Ising model on the checkerboard lattice, with J₁, J₂, J₂′, J₅, J₅′ and h

The infinite checkerboard lattice consists of the integer points (x, y) with x + y odd, with metric R² = x² + y². Only symmetries that also keep the grid of points with x and y both even count. Each site has a spin σ = ±1, and H = Σ J σᵢσⱼ − Σ h σᵢ, counting each pair once, with couplings labelled by symmetry class.

class | R² | example | pairs per site
1 | 2 | (1,0) to (0,1) | 2
2 | 4 | (−1,0) to (1,0) | 1
2′ | 4 | (0,1) to (2,1) | 1
5 | 16 | (−3,0) to (1,0) | 1
5′ | 16 | (0,1) to (4,1) | 1

Bound the ground-state energy per site, E₀, for (J₁, J₂, J₂′, J₅, J₅′, h) = (12, 2, 10, 9, −10, 67), (6, 3, 2, 3, −2, 33), (6, 3, −3, 1, 1, 28) and (10, 4, −7, 4, 2, 21).

With spatial averages M = ⟨σ⟩ and C = ⟨σᵢσⱼ⟩, the energy per site is E = 2J₁C₁ + J₂C₂ + J₂′C₂′ + J₅C₅ + J₅′C₅′ − hM. An inequality that holds in every state of a small cluster can be averaged over all the cluster's symmetry images. That makes it a linear constraint on these moments in any configuration, periodic or not. Below, a, b, c, … are the values on a cluster's sites, in order, and brackets give the classes of their pairs. Each step adds a constraint that the last optimum violates, and minimizes E again. The steps were picked from a wider search, with the final certificate known.

For (12, 2, 10, 9, −10, 67), E = −67M + 24C₁ + 2C₂ + 10C₂′ + 9C₅ − 10C₅′. Term by term, E ≥ −122 at the moments (M, C₁, C₂, C₂′, C₅, C₅′) = (1, −1, −1, −1, −1, 1).
On the pair a (1,0), b (0,1) [in class 1], L₁ = ⟨(1−a)(1−b)⟩ = 1 − 2M + C₁ ≥ 0. It was −2 at the last optimum; now linear programming gives E ≥ −74 at (1, 1, −1, −1, −1, 1).
On (0,1), (2,1) [in class 2′], L₂ = ⟨(1−a)(1−b)⟩ = 1 − 2M + C₂′ ≥ 0. It was −2; now E ≥ −55 at (0, −1, −1, −1, −1, 1).
On the right triangle a (−1,0), b (1,0), c (0,1) [ac, bc in class 1; ab in 2], ⟨(a+b+c)²⟩ = 3 + 4C₁ + 2C₂ ≥ 1, as the sum is odd, so L₃ = 1 + 2C₁ + C₂ ≥ 0. It was −2; now E ≥ −109/2 at (1/2, 0, −1, 0, −1, 1).
On (−3,0), (1,0) [in class 5], L₄ = ⟨(1−a)(1−b)⟩ = 1 − 2M + C₅ ≥ 0. It was −1; now E ≥ −51 at (0, −1, 1, −1, −1, 1).
On (1,0), (0,1), (2,1) [ab, ac in 1; bc in 2′], (a+b+c)² ≥ 1 gives L₅ = 1 + 2C₁ + C₂′ ≥ 0. It was −2; now E ≥ −142/3 at (1/3, −1/3, −1/3, −1/3, −1/3, 1).
On the square a (1,0), b (0,1), c (2,1), d (1,2) [ab, ac, bd, cd in 1; ad, bc in 2′], ⟨(a+b+c+d−1)²⟩ = 5 − 8M + 8C₁ + 4C₂′ ≥ 1, so L₆ = 1 − 2M + 2C₁ + C₂′ ≥ 0. It was −2/3; now E ≥ −91/2 at (1/2, 0, −1, 0, 0, 1).
On (−1,0), (1,0) [in class 2], L₇ = ⟨(1−a)(1−b)⟩ = 1 − 2M + C₂ ≥ 0. It was −1; now E ≥ −87/2 at (1/2, 0, 0, 0, 0, 1).
On a (1,−2), b (−1,0), c (1,0), d (3,0), e (0,1), f (2,1), g (1,2) [be, ce, cf, df, eg, fg in 1; bc, cd in 2; ac, cg, ef in 2′; ab, ad, bg, dg in a further class 3, with R² = 8; ae, af, bf, de in a further class 4, with R² = 10; bd in 5; ag in 5′], ⟨(b+c+d+e+f+g−a−2)²⟩ = 11 − 20M + 12C₁ + 4C₂ + 2C₂′ + 2C₅ − 2C₅′ ≥ 1, so L₈ = 5 − 10M + 6C₁ + 2C₂ + C₂′ + C₅ − C₅′ ≥ 0. It was −1; now E ≥ −85/2 at (1/2, 0, 1/2, 0, 0, 1).
The certificate is E + 85/2 = (23/2)L₁ + (23/4)L₂ + 8L₄ + (13/4)L₆ + L₈ + 9(1 − C₅′), in which no term is negative. From above, a search of periodic cells suggests σ = −1 only where 2x + y ≡ 1, 3 mod 8 (8-site cell). Per cell 8 of 16, 2 of 8, 4 of 8, 4 of 8 and 0 of 8 pairs are antiparallel, which matches the optimum, so E₀ = −85/2.
Relative to the ordering energy (a uniformly random configuration’s energy minus this one’s), 85/2, the gap went 187%, 74%, 29%, 28%, 20%, 11%, 7.1%, 2.4%, 0, and dropping one constraint reopens it to 13% (L₁), 22% (L₂), 21% (L₄), 5.1% (L₆) or 2.4% (L₈). For general couplings the multipliers are (h − 3J₂ − 2J₂′ − 2J₅)/2 on L₁, (J₂ + 2J₂′ + h − 4J₁ − 2J₅)/4 on L₂, (2J₅ − J₂)/2 on L₄, (4J₁ − 3J₂ + 2J₂′ + 2J₅ − h)/4 on L₆, J₂/2 on L₈ and (−J₂ − 2J₅′)/2 on (1 − C₅′). Varying h alone, the proof holds for 44 ≤ h ≤ 80.

For (6, 3, 2, 3, −2, 33), E = −33M + 12C₁ + 3C₂ + 2C₂′ + 3C₅ − 2C₅′. With L₁ to L₈, E ≥ −89/5 at (3/5, 1/5, 1/5, 1/5, 1/5, 1).
On a (1,−2), b (0,−1), c (2,−1), d (−1,0), e (1,0), f (3,0), g (0,1), k (2,1), l (1,2), add these lines, whose means follow the arrows:
  −8(b + c + d + e + f + g + k) → −56M
  2(ab + ac + bd + be + ce + cf + dg + eg + ek + fk + gl + kl) → 24C₁
  2(bg + ck + de + ef) → 8C₂
  2(bc + gk) → 4C₂′
  4df → 4C₅
  −6al → −6C₅′
  2(bk + cg) − (ad + af + dl + fl) → 0, in class 3
  2(bf + cd + dk + fg) − 2(ag + ak + bl + cl) → 0, in class 4
Over 2⁹ states the least sum is −30, so L₉ = 15 − 28M + 12C₁ + 4C₂ + 2C₂′ + 2C₅ − 3C₅′ ≥ 0. It was −4/5; now E ≥ −52/3 at (2/3, 1/3, 1/3, 1/3, 1/3, 1).
The certificate is E + 52/3 = 5L₁ + (5/6)L₂ + (11/6)L₄ + (2/3)L₇ + (7/12)L₉ + (1/4)(1 − C₅′). Take σ = −1 only where 3x + 2y ≡ 0, 2 mod 12 (12-site cell). Per cell 8 of 24, 4 of 12, 4 of 12, 4 of 12 and 0 of 12 pairs are antiparallel, which matches the optimum, so E₀ = −52/3.
Relative to the ordering energy, 52/3, the gap went 2.7%, 0, and dropping one constraint reopens it to 21% (L₁), 9.6% (L₂), 21% (L₄), 5.8% (L₇) or 2.7% (L₉). The simpler choice of σ = −1 only where 2x + y ≡ 1, 3 mod 8 (8-site cell) has moments (1/2, 0, 1/2, 0, 0, 1), so the certificate's nonzero term is L₇ = 1/2, and it lies (2/3)·(1/2) = 1/3 above the lower bound.

For (6, 3, −3, 1, 1, 28), E = −28M + 12C₁ + 3C₂ − 3C₂′ + C₅ + C₅′. With L₁ to L₉, E ≥ −56/3 at (1/3, −1/3, −1/3, 1, −1/3, −1).
On (−2,1), (0,1), (2,1) [ab, bc in 2′; ac in 5′], (a−b+c)² ≥ 1 gives L₁₀ = 1 − 2C₂′ + C₅′ ≥ 0. It was −2; now E ≥ −16 at (1/2, 0, 0, 1, 0, 1).
On (1,0), (−2,1), (0,1) [ac in 1; bc in 2′; ab in 4], (a−b+c)² ≥ 1 gives 1 + C₁ − C₂′ − C₄ ≥ 0. On a (0,−1), b (−1,0), c (1,0), d (3,0), e (0,1) [ab, ac, be, ce in 1; ae, bc, cd in 2; ad, de in 4; bd in 5], ⟨(a+b+c+d+e−2)²⟩ = 9 − 20M + 8C₁ + 6C₂ + 2C₅ + 4C₄ ≥ 1, so 4 − 10M + 4C₁ + 3C₂ + C₅ + 2C₄ ≥ 0. Adding these two with weights 2 and 1 cancels C₄ and leaves L₁₁ = 6 − 10M + 6C₁ + 3C₂ − 2C₂′ + C₅ ≥ 0. It was −1; now E ≥ −78/5 at (3/5, 1/5, 1/5, 1, 1/5, 1).
On a (0,−1), b (2,−1), c (−1,0), d (1,0), e (3,0), f (0,1), g (2,1), k (−1,2), l (1,2), m (0,3), add:
  −3(a + c + d + e + f + m) → −18M
  2ac + ad + be + cf + df + eg + km + lm → 9C₁
  af + cd + de + fm → 4C₂
  −(dl + fg) − 2(ab + ck) → −6C₂′
  am + ce → 2C₅
  em − bk → 0, in a further class 6, with R² = 18
Over 2¹⁰ states the least sum is −13, so L₁₂ = 13 − 18M + 9C₁ + 4C₂ − 6C₂′ + 2C₅ ≥ 0. It was −4/5; now E ≥ −140/9 at (5/9, 1/9, 1/9, 7/9, 1/9, 5/9).
The certificate is E + 140/9 = (19/2)L₁ + (5/9)L₄ + (16/9)L₇ + L₁₀ + (1/3)L₁₁ + (1/18)L₁₂. Take σ = −1 only at (−1,−2), (5,0), (−4,1), (−2,1), (0,1), (2,1), (5,2), (−1,4), with periods (6,6), (6,−6) (36-site 3√2×3√2 cell). Per cell 32 of 72, 16 of 36, 4 of 36, 16 of 36 and 8 of 36 pairs are antiparallel, which matches the optimum, so E₀ = −140/9.
Relative to the ordering energy, 140/9, the gap went 20%, 2.9%, 0.29%, 0, and dropping one constraint reopens it to 24% (L₁), 4.5% (L₄), 12% (L₇), 11% (L₁₀), 1.4% (L₁₁) or 0.29% (L₁₂). As C₅′ = 5/9 + L₁ + (4/9)L₄ + (2/9)L₇ + L₁₀ + (2/3)L₁₁ − (5/9)L₁₂, any configuration within ε of E₀ has 5/9 − 10ε ≤ C₅′ ≤ 5/9 + 2ε.

For (10, 4, −7, 4, 2, 21), E = −21M + 20C₁ + 4C₂ − 7C₂′ + 4C₅ + 2C₅′. With L₁ to L₁₂, E ≥ −25 at (0, −1, 1, 1, −1, 1).
On (−1,0), (1,0), (3,0) [ab, bc in 2; ac in 5], (a−b+c)² ≥ 1 gives L₁₃ = 1 − 2C₂ + C₅ ≥ 0. It was −2; now E ≥ −142/7 at (1/7, −5/7, 3/7, 5/7, −1/7, 3/7).
On the square a (0,−1), b (−1,0), c (1,0), d (0,1) [ab, ac, bd, cd in 1; ad, bc in 2], ⟨(a+b+c+d−1)²⟩ = 5 − 8M + 8C₁ + 4C₂ ≥ 1, so L₁₄ = 1 − 2M + 2C₁ + C₂ ≥ 0. It was −2/7; now E ≥ −19 at (0, −1/2, 0, 1, −1, 1).
On the parallelogram a (0,1), b (4,1), c (3,0), d (−1,0) [bc, da in 1; cd in 5; ab in 5′], one of a = b, b ≠ c, c ≠ d, d ≠ a must fail. Their failure rates obey (1 − C₅′)/2 + 2(1 + C₁)/2 + (1 + C₅)/2 ≥ 1, or L₁₅ = 2 + 2C₁ + C₅ − C₅′ ≥ 0. It was −1; now E ≥ −73/4 at (1/4, −1/2, 1/2, 1, 0, 1).
On a (0,−1), b (−1,0), c (3,0), d (0,1), e (2,1), add:
  −(a + b + c + d) → −4M
  2bd + ab + ce → 4C₁
  ad → C₂
  −2de → −2C₂′
  bc → C₅
  ac − be → 0, in class 4
Over 2⁵ states the least sum is −4, so L₁₆ = 4 − 4M + 4C₁ + C₂ − 2C₂′ + C₅ ≥ 0. It was −1/2; now E ≥ −53/3 at (1/3, −1/3, 1/3, 2/3, −1/3, 1/3).
On the sites of L₁₂, add:
  −(g + l) − 2(b + d + f + k) − 3(a + c + e + m) → −22M
  3(be + km) + 2(ac + ad + bd + cf + eg + fk + lm) + gl → 21C₁
  bg + kl → 2C₂
  −(ab + ck) − 2(dl + fg) → −6C₂′
  3(am + ce) → 6C₅
  ak + bc − (bl + gk) → 0, in class 4
  em − bk → 0, in class 6
Over 2¹⁰ states the least sum is −19, so L₁₇ = 19 − 22M + 21C₁ + 2C₂ − 6C₂′ + 6C₅ ≥ 0. It was −2/3; now E ≥ −52/3 at (1/3, −1/3, 1/3, 5/9, −1/3, 1/9).
The certificate is E + 52/3 = (1/6)L₁ + (1/6)L₄ + 2L₁₀ + (5/6)L₁₃ + (14/3)L₁₄ + (1/2)L₁₇. Take σ = −1 only at (1,−4), (−2,−1), (0,−1), (2,−1), (5,0), (−2,1), (0,1), (2,1), (5,2), (−1,4), (1,4), (1,6), with periods (6,6), (6,−6) (36-site 3√2×3√2 cell). Per cell 48 of 72, 12 of 36, 8 of 36, 24 of 36 and 16 of 36 pairs are antiparallel, which matches the optimum, so E₀ = −52/3.
Relative to the ordering energy, 52/3, the gap went 44%, 17%, 9.6%, 5.3%, 1.9%, 0, and dropping one constraint reopens it to 0.11% (L₁), 0.44% (L₄), 21% (L₁₀), 1.3% (L₁₃), 7.0% (L₁₄) or 1.9% (L₁₇). For general couplings the multipliers are (12h − 12J₁ − 12J₂ − 5J₂′ − 24J₅ − 10J₅′)/18 on L₁, (6J₂ + 4J₂′ + 12J₅ + 8J₅′ + 3h − 12J₁)/18 on L₄, J₅′ on L₁₀, (12J₁ − 6J₂ + 14J₂′ + 6J₅ + 28J₅′ − 3h)/18 on L₁₃, (12J₁ + 3J₂ + 17J₂′ + 6J₅ + 34J₅′ − 3h)/9 on L₁₄ and (−J₂′ − 2J₅′)/6 on L₁₇. Varying h alone, the proof holds for 83/4 ≤ h ≤ 26.

The searches whose results were kept took 2 s.